Bounding an observable with 2-RDM conditions: one C–H σ bond and two C–N σ bonds of diaziridine with its C–H5 bond stretched to 2.40 Å

Diaziridine (CH₄N₂, SMILES C1NN1, with its heavy atoms numbered from the left), with its C–H5 bond stretched from 1.09 to 2.40 Å. Bond lengths in Å: C–N2, C–N3 1.43. We keep 6 electrons in 6 atom-centred combinations of RHF/def2-SVP orbitals, and freeze the other 18. They are 1 = sp(C→N3), 2 = sp(N3→C), 3 = sp(C→N2), 4 = sp(N2→C), 5 = sp(C→H5), 6 = s(H5).

H = Σ h_pq E_pq + ½ Σ (pq|rs)(E_pq E_rs − δ_qr E_ps), where E_pq = a_p†a_q + b_p†b_q, and a and b annihilate up and down electrons. Our bounds are for this finite model, defined by these rounded integrals, with h_pq = h_qp, (pq|rs) = (qp|rs) = (rs|pq) and all others zero. Repulsion integrals under 4 were replaced by their mean field. All energies are in millihartree.
h11 = −2604, h22 = −2420, h33 = −2613, h44 = −2393, h55 = −2422, h66 = −1525, h12 = −460, h13 = −126, h14 = −124, h15 = −68, h16 = 5, h23 = −123, h24 = −95, h25 = 2, h26 = −1, h34 = −456, h35 = −67, h36 = 15, h45 = 5, h46 = 17, h56 = −4
(11|11) = 777, (11|22) = 506, (11|33) = 623, (11|44) = 386, (11|55) = 568, (11|66) = 222, (22|22) = 907, (22|33) = 387, (22|44) = 352, (22|55) = 359, (22|66) = 184, (33|33) = 781, (33|44) = 504, (33|55) = 567, (33|66) = 222, (44|44) = 900, (44|55) = 352, (44|66) = 179, (55|55) = 615, (55|66) = 268, (66|66) = 585
(12|12) = 16, (13|13) = 55, (15|15) = 49, (34|34) = 16, (35|35) = 49, (56|56) = 7
(11|12) = 26, (11|13) = 42, (11|14) = 5, (11|15) = 18, (11|23) = 6, (11|35) = −18, (11|45) = 8, (11|56) = −26, (22|12) = 12, (22|13) = 45, (22|15) = 9, (22|23) = −9, (22|25) = −23, (22|26) = −4, (22|35) = −10, (22|56) = −18, (33|13) = 41, (33|14) = 6, (33|15) = −11, (33|23) = 5, (33|25) = 6, (33|34) = 27, (33|35) = 12, (33|46) = −5, (33|56) = −25, (44|13) = 45, (44|14) = −8, (44|15) = −11, (44|34) = 10, (44|45) = −19, (44|46) = −10, (44|56) = −17, (55|13) = 8, (55|14) = 5, (55|15) = 23, (55|23) = 5, (55|25) = 8, (55|35) = 16, (55|45) = 10, (55|56) = −16, (66|15) = 9, (66|35) = 9, (66|45) = 4, (66|56) = −7
(12|13) = 7, (13|34) = 6, (13|45) = −4, (13|56) = −4, (15|16) = −4, (15|35) = 8, (35|36) = −4

We want two-sided bounds on A = E64, the bond order between sp(N2→C) and s(H5), in the lowest singlet. Which conditions matter for it? The variational 2-RDM (two-electron reduced density matrix) lower bound, or bootstrap, is a semidefinite program. Its unknowns are the one- and two-body moments (expectation values), and it minimizes ⟨H⟩ under conditions that the true state meets. The moments that it finds, the minimizer, need not be those of any state. They can be taken real, and averaged over spin rotations. We start with the sum rules ⟨N⟩ = 6, ⟨E_pq N⟩ = 6⟨E_pq⟩ and ⟨S²⟩ = 0, and with ⟨O†O⟩ ≥ 0 for every O that removes two electrons (the P condition), adds two (Q) or moves one (G). To bound A, we minimize ⟨A⟩ or ⟨−A⟩ instead, with the ceiling ⟨H⟩ ≤ −9936.39, which is just above the energy of the trial state. At each step we try further conditions, going on to larger ones, up to a limit, if none gains much. We shortlist them by their results, and from that list keep the cheapest that narrows the range at least half as much as the best. Tables also give the gain in the energy bound.

For orbital 1, say, α1 = a1†a1, β1 = b1†b1, α1′ = 1 − α1, n1 = E11, m1 = 2 − n1, q1 = n1 − 1, S1 is its spin, and s1 projects on single occupation. A configuration lists the number of electrons in each orbital. We compare with a trial state, here the lowest singlet eigenvector, at −9936.398. Its main configurations, with their weights rounded down, are 111111 27.0%, 021111 13.2%, 110211 12.8%, 112011 6.4%, 201111 6.3%, 020211 5.1%. Numbers are computed in floating point unless they are called proved. Proved bounds are rounded outwards. Unproved energies and gains can be off by 1 in their last digit, as we round them so that they add up. Working uses the printed numbers, an expectation value given without working uses the unrounded moments, and a 0 may be a small number rounded.

The trial state has ⟨A⟩ = −0.0795. Adding λA to H, made Hermitian, would change its energy by λ⟨A⟩ − ½χλ² to second order, with χ = 0.676 per hartree. So actual states with a small extra energy g can shift ⟨A⟩ by about √(2χg). P, Q and G bound the energy by −9941.127, which is g = 4.737 below the ceiling, and that suggests a range of ±0.0800. Diagonalizing H + λA for all λ shows that actual singlet states within that g shift it by −0.0804 and +0.0798 at most.

Step 1. The range is −0.1617 to −0.0005, a width of 0.1612. We always look at the end that is further from the trial state's value. Here that is the lower end, the minimizer of ⟨A⟩. We show a few of the moments, rounded, in units of 10⁻⁴. We mostly pick ones that differ a lot from the trial state's, or that A or a test below depends on.
moment | meaning | trial state | minimizer
s5 | sp(C→H5) singly occupied | 8077 | 7907
S2·S6 | spin correlation of sp(N3→C) and s(H5) | 185 | 316
S4·S6 | spin correlation of sp(N2→C) and s(H5) | 120 | 43
E53 | an electron from sp(C→N2) to sp(C→H5) | 993 | 1737
E64 | an electron from sp(N2→C) to s(H5) | −795 | −1617
E63q4 | an electron from sp(C→N2) to s(H5), times excess electrons in sp(N2→C) | 303 | 613
E53E65 | electrons from sp(C→N2) to sp(C→H5) and from sp(C→H5) to s(H5) | 772 | 1747
Against the trial state, the minimizer changes the terms of H that move no electrons by +0.12. Among the others, it saves most on moving an electron from sp(C→N2) to sp(C→H5) (−10.74).

In the first two steps we search separately for broken equations ⟨[H, E_pq]⟩ = 0, and may reserve a numbered test for one of them, even if other kinds of test promise more. To find the other numbered tests, we scan thousands of simple inequalities at the minimizer, and pick a few that it breaks, favouring short ones with a large estimated gain.

(1) An eigenstate's energy doesn't change to first order when sp(C→N2) is rotated into s(H5), so ⟨[H, E63]⟩ = 0. We write out the commutator's largest terms, with the moments as plain numbers, and add the others last.
⟨[H, E63]⟩ = ⟨419 E64 + 67 E65 − 325 E63q4 − 299 E63q5 − 97 E53 + 12 E43 + 559 E63m3 + …⟩ = 419(−0.1617) + 67(0.7682) − 325(0.0613) − 299(−0.0598) − 97(0.1737) + 12(0.9479) + 559(−0.0152) + (−22.89) ≈ −55.19, which is impossible.

Erdahl's T2 condition is ⟨O†O + OO†⟩ ≥ 0 for any sum O of products of a creator followed by two annihilators. The three-body terms cancel.
(2) This tests the amplitude for moving an electron from sp(C→N2) to s(H5) with the T2 operators u = b5†a5a6, v = b6†a3a6 and w = b2†a2a6, writing (u,v) for ⟨u†v + vu†⟩.
(u,u) = ⟨α5β5′α6 + α5′β5α6′⟩ = ⟨½ s5 + ⅔ S5·S6⟩ = ½(7907) + ⅔(−5833) ≈ 65
(v,v) = ⟨α3α6β6′ + α3′α6′β6⟩ = ⟨½ s6 + ⅔ S3·S6⟩ = ½(8010) + ⅔(−221) ≈ 3858
(w,w) = ⟨α2β2′α6 + α2′β2α6′⟩ = ⟨½ s2 + ⅔ S2·S6⟩ = ½(5883) + ⅔(316) ≈ 3152
(u,v) = ⟨−a5†b6†b5a3⟩ = ⟨−⅙ E63 − ⅙ E63q5 − ⅓ E53E65⟩ = −⅙(21) − ⅙(−598) − ⅓(1747) ≈ −486
(u,w) = ⟨−a2†b5†b2a5⟩ = ⟨⅔ S2·S5⟩ = ⅔(−310) ≈ −207
(v,w) = ⟨−a2†b6†b2a3⟩ = ⟨−⅙ E63 − ⅙ E63q2 − ⅓ E23E62⟩ = −⅙(21) − ⅙(−28) − ⅓(30) ≈ −8.8
For O = 16u + 2v + w, (O,O) = 256(65) + 4(3858) + 3152 + 64(−486) + 32(−207) + 4(−8.8) ≈ −2539, which is impossible. The trial state gives 8416.

T1 is like T2, but for products of three annihilators.
(3) This tests the amplitude for moving an electron from sp(C→N2) to s(H5) with the T1 operators u = a5a6b6, v = a3b5a6 and w = a3a5b5.
(u,u) = ⟨α5α6β6 + α5′α6′β6′⟩ = ⟨½ − ½ s6 + ½ q5q6⟩ = 5000 − ½(8010) + ½(−1868) = 61
(v,v) = ⟨α3β5α6 + α3′β5′α6′⟩ = ⟨¼ + ¼ q3q5 + ¼ q3q6 + ¼ q5q6 − ⅓ S3·S5 + ⅓ S3·S6 − ⅓ S5·S6⟩ = 2500 + ¼(−284) + ¼(78) + ¼(−1868) − ⅓(116) + ⅓(−221) − ⅓(−5833) = 3813.5
(w,w) = ⟨α3α5β5 + α3′α5′β5′⟩ = ⟨½ − ½ s5 + ½ q3q5⟩ = 5000 − ½(7907) + ½(−284) = 904.5
(u,v) = ⟨−a5†b6†b5a3⟩ = ⟨−⅙ E63 − ⅙ E63q5 − ⅓ E53E65⟩ = −⅙(21) − ⅙(−598) − ⅓(1747) ≈ −486
(u,w) = ⟨−a6†b6†b5a3⟩ = ⟨−½ E63E65⟩ = −½(−21) = 10.5
(v,w) = ⟨a6†a5 − a6†a5α3 − a6†a5β5⟩ = ⟨−⅙ E65 + ½ E65m5 − ⅙ E65q3 + ⅙ E35E63⟩ = −⅙(7682) + ½(4255) − ⅙(−877) + ⅙(−3397) ≈ 427
For O = 15u + 2v − w, (O,O) = 225(61) + 4(3813.5) + 904.5 + 60(−486) − 30(10.5) − 4(427) = −1299.5, which is impossible. The trial state gives 5676.

T2′ extends T2 by letting each of its two squares add its own single annihilators, on any of the same orbitals, to O. Braces limit O to some orbitals. Three sets in braces give the orbitals for each of O's three factors. Doublet or quartet limits O to that spin. The Brillouin conditions are ⟨[H, E_pq]⟩ = 0, which holds in any eigenstate.
A condition's cost is its number of Lagrange multipliers: one for an equation or inequality, and r(r + 1)/2 for each spin block with r rows, which makes 2034 for P, Q and G.
To search for good orbitals for a type of condition, we estimate the gains of many choices for the end that we look at, solve with up to three of the most promising, and list the best for that end. Other candidates may just take the orbitals of a numbered test. In all we solve with 15 conditions, and list 10.
condition | cost | energy gain | least ⟨A⟩ | greatest ⟨A⟩ | width
(2) alone | 1 | 0.000 | −0.1609 | −0.0005 | 0.1604
(1) alone | 1 | 0.000 | −0.1203 | −0.0421 | 0.0782
(3) alone | 1 | 0.000 | −0.1606 | −0.0005 | 0.1601
(2) with any coefficients | 6 | 0.102 | −0.1609 | −0.0011 | 0.1598
Brillouin conditions | 15 | 0.000 | −0.1029 | −0.0575 | 0.0454
T1 on {5}{3,6}{5,6} | 16 | 0.029 | −0.1605 | −0.0006 | 0.1599
T1 on {3,5,6} | 37 | 0.061 | −0.1603 | −0.0008 | 0.1595
T2′ on {2,5,6}†{1}{1,2} | 159 | 0.000 | −0.1614 | −0.0005 | 0.1609
quartet T2 on {2,4,6}†{3,5,6}{4,5,6} | 171 | 0.228 | −0.1594 | −0.0022 | 0.1572
T2 on {5,6}†{1,4}{2,5} | 172 | 0.116 | −0.1601 | −0.0013 | 0.1588
The Brillouin conditions close 0% of the energy gap, but 72% of the range. We keep (1) alone.

Step 2. We look at the lower end, the minimizer of ⟨A⟩.
moment | meaning | trial state | minimizer
s5 | sp(C→H5) singly occupied | 8077 | 7681
S2·S6 | spin correlation of sp(N3→C) and s(H5) | 185 | 317
E53 | an electron from sp(C→N2) to sp(C→H5) | 993 | 1493
E64 | an electron from sp(N2→C) to s(H5) | −795 | −1203
E54n5 | an electron from sp(N2→C) to sp(C→H5), times electrons in sp(C→H5) | 260 | 649

(4) An eigenstate's energy doesn't change to first order when sp(C→H5) is rotated into sp(N2→C), so ⟨[H, E45]⟩ = 0.
⟨[H, E45]⟩ = ⟨−419 E53 + 58 E43 − 263 E54n5 + 14.5 + 106 E64 − 19 s4 − 10 s5 + …⟩ = −419(0.1493) + 58(0.9512) − 263(0.0649) + 14.5 + 106(−0.1203) − 19(0.5912) − 10(0.7681) + 12.13 ≈ −29.49, which is impossible.

(5) This tests the amplitude for moving an electron from sp(C→N3) to sp(N2→C) with the T2 operators u = E62a1, v = E61a2 and w = E62a4.
(u,u) = ⟨½ + ½ q1q2 − ½ q1q6 − ½ q2q6 − 2 S2·S6⟩ = 2325
(v,v) = ⟨½ + ½ q1q2 − ½ q1q6 − ½ q2q6 − 2 S1·S6⟩ = 3569
(w,w) = ⟨½ + ½ q2q4 − ½ q2q6 − ½ q4q6 − 2 S2·S6⟩ = 4428
(u,v) = ⟨−¼ − ¼ q1q2 + ¼ q1q6 + ¼ q2q6 − S1·S2 + S1·S6 + S2·S6⟩ = 2907
(u,w) = ⟨½ E41q2 − ½ E41q6⟩ = −148
(v,w) = ⟨½ E21E42 − ½ E61E46⟩ = 326
For O = 10u − 8v + w, (O,O) = 100(2325) + 64(3569) + 4428 − 160(2907) + 20(−148) − 16(326) = −7952, which is impossible. The trial state gives 15880.

We solve with 16 conditions, and list 8.
condition | cost | energy gain | least ⟨A⟩ | greatest ⟨A⟩ | width
(5) alone | 1 | 0.000 | −0.1198 | −0.0421 | 0.0777
(4) alone | 1 | 0.000 | −0.1106 | −0.0498 | 0.0608
T2 on {6}†{2}{1,4} | 13 | 0.000 | −0.1197 | −0.0421 | 0.0776
Brillouin conditions | 15 | 0.000 | −0.1029 | −0.0575 | 0.0454
T1 on {3,5,6} | 37 | 0.061 | −0.1196 | −0.0422 | 0.0774
T1 on {3}{5,6}{1,4,6} | 81 | 0.243 | −0.1183 | −0.0435 | 0.0748
T2′ on {1,2} | 81 | 0.000 | −0.1203 | −0.0421 | 0.0782
T2 on {1,2}†{5,6}{4,5,6} | 157 | 0.326 | −0.1187 | −0.0425 | 0.0762
We keep (4) alone.

Step 3. We look at the lower end, the minimizer of ⟨A⟩.
moment | meaning | trial state | minimizer
s6 | s(H5) singly occupied | 8154 | 7833
S2·S6 | spin correlation of sp(N3→C) and s(H5) | 185 | 320
E64 | an electron from sp(N2→C) to s(H5) | −795 | −1106
E65 | an electron from sp(C→H5) to s(H5) | 7601 | 8023
E53E65 | electrons from sp(C→N2) to sp(C→H5) and from sp(C→H5) to s(H5) | 772 | 1190

(6) This tests the amplitude for moving an electron from sp(C→N2) to s(H5) with the T2 operators u = b6†a5a6, v = b6†a3a5 and w = b2†a2a5.
(u,u) = ⟨α5α6β6′ + α5′α6′β6⟩ = ⟨½ s6 + ⅔ S5·S6⟩ = 70
(v,v) = ⟨α3α5β6′ + α3′α5′β6⟩ = ⟨¼ + ¼ q3q5 − ¼ q3q6 − ¼ q5q6 + ⅓ S3·S5 + ⅓ S3·S6 + ⅓ S5·S6⟩ = 1005
(w,w) = ⟨α2β2′α5 + α2′β2α5′⟩ = ⟨½ s2 + ⅔ S2·S5⟩ = 2731
(u,v) = ⟨−a6†a3α5 + a6†a3β6⟩ = ⟨−⅙ E63 + ½ E63n6 − ⅙ E63q5 + ⅙ E53E65⟩ = 258
(u,w) = ⟨a2†b6†b2a6⟩ = ⟨−⅔ S2·S6⟩ = −214
(v,w) = ⟨−a2†b6†b2a3⟩ = ⟨−⅙ E63 − ⅙ E63q2 − ⅓ E23E62⟩ = −17
For O = 12u − 3v + w, (O,O) = 144(70) + 9(1005) + 2731 − 72(258) + 24(−214) − 6(−17) = −1754, which is impossible. The trial state gives 3768.

We can ask that a few orbitals have a positive reduced density matrix, with only the electron numbers and spins that the other orbitals can complete. Its higher moments are new unknowns, shared with any other condition on those orbitals. The stability condition is ⟨[O†, [H, O]]⟩ ≥ 0 for every combination O of the E_pq, which keeps N and S and so can't lower the energy.
We solve with 13 conditions, and list 7.
condition | cost | energy gain | least ⟨A⟩ | greatest ⟨A⟩ | width
(6) alone | 1 | 0.000 | −0.1104 | −0.0498 | 0.0606
(6) with any coefficients | 6 | 0.000 | −0.1103 | −0.0498 | 0.0605
Brillouin conditions | 15 | 0.000 | −0.1029 | −0.0575 | 0.0454
T2 on {1,2} | 39 | 0.000 | −0.1106 | −0.0498 | 0.0608
T2′ on {1,2} | 81 | 0.000 | −0.1106 | −0.0498 | 0.0608
density matrix of {3,5,6} | 105 | 0.230 | −0.1090 | −0.0504 | 0.0586
stability condition | 666 | 0.000 | −0.1106 | −0.0498 | 0.0608
We keep the Brillouin conditions.

Step 4. We look at the lower end, the minimizer of ⟨A⟩.
moment | meaning | trial state | minimizer
s5 | sp(C→H5) singly occupied | 8077 | 7626
s6 | s(H5) singly occupied | 8154 | 7734
E64 | an electron from sp(N2→C) to s(H5) | −795 | −1029
E65 | an electron from sp(C→H5) to s(H5) | 7601 | 8144
E64E56 | electrons from sp(N2→C) to s(H5) and from s(H5) to sp(C→H5) | −1192 | −1520

(7) This tests the amplitude for moving an electron from sp(N2→C) to sp(C→H5) with the T1 operators u = a3a4a6, v = a3a5a6 and w = a2a4a6.
(u,u) = ⟨α3α4α6 + α3′α4′α6′⟩ = ⟨¼ + ¼ q3q4 + ¼ q3q6 + ¼ q4q6 + ⅓ S3·S4 + ⅓ S3·S6 + ⅓ S4·S6⟩ = 9
(v,v) = ⟨α3α5α6 + α3′α5′α6′⟩ = ⟨¼ + ¼ q3q5 + ¼ q3q6 + ¼ q5q6 + ⅓ S3·S5 + ⅓ S3·S6 + ⅓ S5·S6⟩ = 4
(w,w) = ⟨α2α4α6 + α2′α4′α6′⟩ = ⟨¼ + ¼ q2q4 + ¼ q2q6 + ¼ q4q6 + ⅓ S2·S4 + ⅓ S2·S6 + ⅓ S4·S6⟩ = 2555
(u,v) = ⟨−a5†a4 + a5†a4α3 + a5†a4α6⟩ = ⟨−⅙ E54 + ⅙ E54q3 + ⅙ E54q6 − ⅙ E34E53 − ⅙ E64E56⟩ = 16
(u,w) = ⟨−a3†a2 + a3†a2α4 + a3†a2α6⟩ = ⟨−⅙ E32 + ⅙ E32q4 + ⅙ E32q6 − ⅙ E42E34 − ⅙ E62E36⟩ = −153
(v,w) = ⟨a3†a5†a4a2⟩ = ⟨⅙ E32E54 − ⅙ E52E34⟩ = −5
For O = 14u − 12v + w, (O,O) = 196(9) + 144(4) + 2555 − 336(16) + 28(−153) − 24(−5) = −4645, which is impossible. The trial state gives 2531.

A triangle inequality says that the probabilities of an occupation pattern on three spin orbitals and of its opposite have a nonnegative sum.
We solve with 21 conditions, and list 10. From a long list like this one we also drop some at random, but never the best of all for that end.
condition | cost | energy gain | least ⟨A⟩ | greatest ⟨A⟩ | width
(7) with any coefficients | 6 | 0.001 | −0.1021 | −0.0576 | 0.0445
T1 on {6}{2,3}{4,5} | 46 | 0.039 | −0.1021 | −0.0577 | 0.0444
doublet T1 on {3,6}{3,4,5}{4,5,6} | 171 | 0.661 | −0.1005 | −0.0592 | 0.0413
density matrices of {1,2,6}, {3,4,5}, {3,5,6} and {4,5,6} | 420 | 0.651 | −0.1001 | −0.0590 | 0.0411
all triangle inequalities | 440 | 0.000 | −0.1029 | −0.0575 | 0.0454
T1 on {4,6}{4,5,6}{1,2,3,4,6} | 520 | 1.236 | −0.0969 | −0.0605 | 0.0364
T2′ on {4,5,6} | 606 | 0.194 | −0.1022 | −0.0580 | 0.0442
density matrix of {1,3,4,6} | 860 | 1.235 | −0.0968 | −0.0598 | 0.0370
T1 on {1,2,3,4,5} | 875 | 2.430 | −0.0953 | −0.0650 | 0.0303
T2 on {3,4,5,6}†{4,6}{3,4,5,6} | 1386 | 0.561 | −0.0999 | −0.0593 | 0.0406
We keep T1 on {4,6}{4,5,6}{1,2,3,4,6}.

Step 5. We look at the upper end, the minimizer of ⟨−A⟩.
moment | meaning | trial state | minimizer
s6 | s(H5) singly occupied | 8154 | 8522
S4·S5 | spin correlation of sp(N2→C) and sp(C→H5) | −176 | −309
S4·S6 | spin correlation of sp(N2→C) and s(H5) | 120 | 247
E32 | an electron from sp(N3→C) to sp(C→N2) | −82 | −52
E64 | an electron from sp(N2→C) to s(H5) | −795 | −605

(8) This tests the amplitude for moving two electrons from sp(C→N3) and sp(N3→C) to sp(C→N2) and sp(N2→C) with the T1 operators u = a1a2a5 and v = a3a4a5.
(u,u) = ⟨α1α2α5 + α1′α2′α5′⟩ = ⟨¼ + ¼ q1q2 + ¼ q1q5 + ¼ q2q5 + ⅓ S1·S2 + ⅓ S1·S5 + ⅓ S2·S5⟩ = 2500 + ¼(−4083) + ¼(−111) + ¼(81) + ⅓(−4339) + ⅓(324) + ⅓(−329) = 23.75
(v,v) = ⟨α3α4α5 + α3′α4′α5′⟩ = ⟨¼ + ¼ q3q4 + ¼ q3q5 + ¼ q4q5 + ⅓ S3·S4 + ⅓ S3·S5 + ⅓ S4·S5⟩ = 2500 + ¼(−3956) + ¼(−149) + ¼(57) + ⅓(−4375) + ⅓(266) + ⅓(−309) ≈ 15.3
(u,v) = ⟨a3†a4†a2a1⟩ = ⟨⅙ E31E42 − ⅙ E41E32⟩ = ⅙(84) − ⅙(232) ≈ −24.7
For O = u + v, (O,O) = 23.75 + 15.3 + 2(−24.7) = −10.35, which is impossible. The trial state gives 1.1.

We solve with 25 conditions, and list 10.
condition | cost | energy gain | least ⟨A⟩ | greatest ⟨A⟩ | width
(8) with any coefficients | 3 | 0.116 | −0.0964 | −0.0610 | 0.0354
T1 on {5}{1,3}{2,4} | 46 | 0.120 | −0.0964 | −0.0611 | 0.0353
density matrix of {1,2,5} | 105 | 0.003 | −0.0969 | −0.0608 | 0.0361
T2 on {2,4,5}†{1}{2,3,5} | 216 | 0.004 | −0.0969 | −0.0607 | 0.0362
T1 on {1,2,4,6} | 220 | 0.130 | −0.0967 | −0.0614 | 0.0353
density matrix of {1,2,4,5} | 860 | 1.233 | −0.0931 | −0.0650 | 0.0281
T1 on {1,2,3,4,5} | 875 | 1.579 | −0.0921 | −0.0660 | 0.0261
T1 on {2,4}{1,2,3,6}{2,4,5,6} | 885 | 1.370 | −0.0925 | −0.0659 | 0.0266
T2 on {1,2,3,6}†{2,6}{1,3,5,6} | 2236 | 0.439 | −0.0964 | −0.0621 | 0.0343
all of T1 | 2695 | 2.652 | −0.0873 | −0.0713 | 0.0160
We keep T1 on {1,2,3,4,5}.

Step 6. We look at the upper end, the minimizer of ⟨−A⟩.
moment | meaning | trial state | minimizer
s5 | sp(C→H5) singly occupied | 8077 | 8349
s6 | s(H5) singly occupied | 8154 | 8428
E32 | an electron from sp(N3→C) to sp(C→N2) | −82 | −61
E51 | an electron from sp(C→N3) to sp(C→H5) | 462 | 506
E64 | an electron from sp(N2→C) to s(H5) | −795 | −660

We solve with 11 conditions, and list 7.
condition | cost | energy gain | least ⟨A⟩ | greatest ⟨A⟩ | width
quartet T1 | 210 | 0.058 | −0.0916 | −0.0664 | 0.0252
T1 on {5,6}{2,5,6}{1,2,4,6} | 328 | 0.175 | −0.0916 | −0.0670 | 0.0246
density matrices of {1,2,3}, {1,2,4}, {1,2,5} and {1,2,6} | 420 | 0.000 | −0.0921 | −0.0661 | 0.0260
T2 on {1,2,4,5}†{5,6}{1,2,6} | 1200 | 0.024 | −0.0920 | −0.0664 | 0.0256
density matrices of {1,2,5,6} and {1,3,5,6} | 1720 | 0.888 | −0.0892 | −0.0697 | 0.0195
quartet T2 on {1,2,3,4,6}†{1,2,3,6}{2,3,4,5,6} | 2485 | 0.685 | −0.0891 | −0.0688 | 0.0203
all of T1 | 2695 | 1.073 | −0.0873 | −0.0713 | 0.0160
We keep the density matrices of {1,2,5,6} and {1,3,5,6}.

For comparison, we add whole conditions to P, Q and G in place of ours.
condition | cost | energy gap | width | width with the Brillouin conditions too
all of T1 | 2695 | 0.841 | 0.0679 | 0.0160
all of T2′ | 30201 | 0.087 | 0.0227 | 0.0050

For the conditions that we kept, the Lagrange multipliers write A and −A as constants plus terms with nonnegative expectation values (sum-of-squares certificates, too long to print). Rounding them and the trial state, checking in exact arithmetic and rounding the result outwards proves −0.0892 ≤ ⟨A⟩ ≤ −0.0696.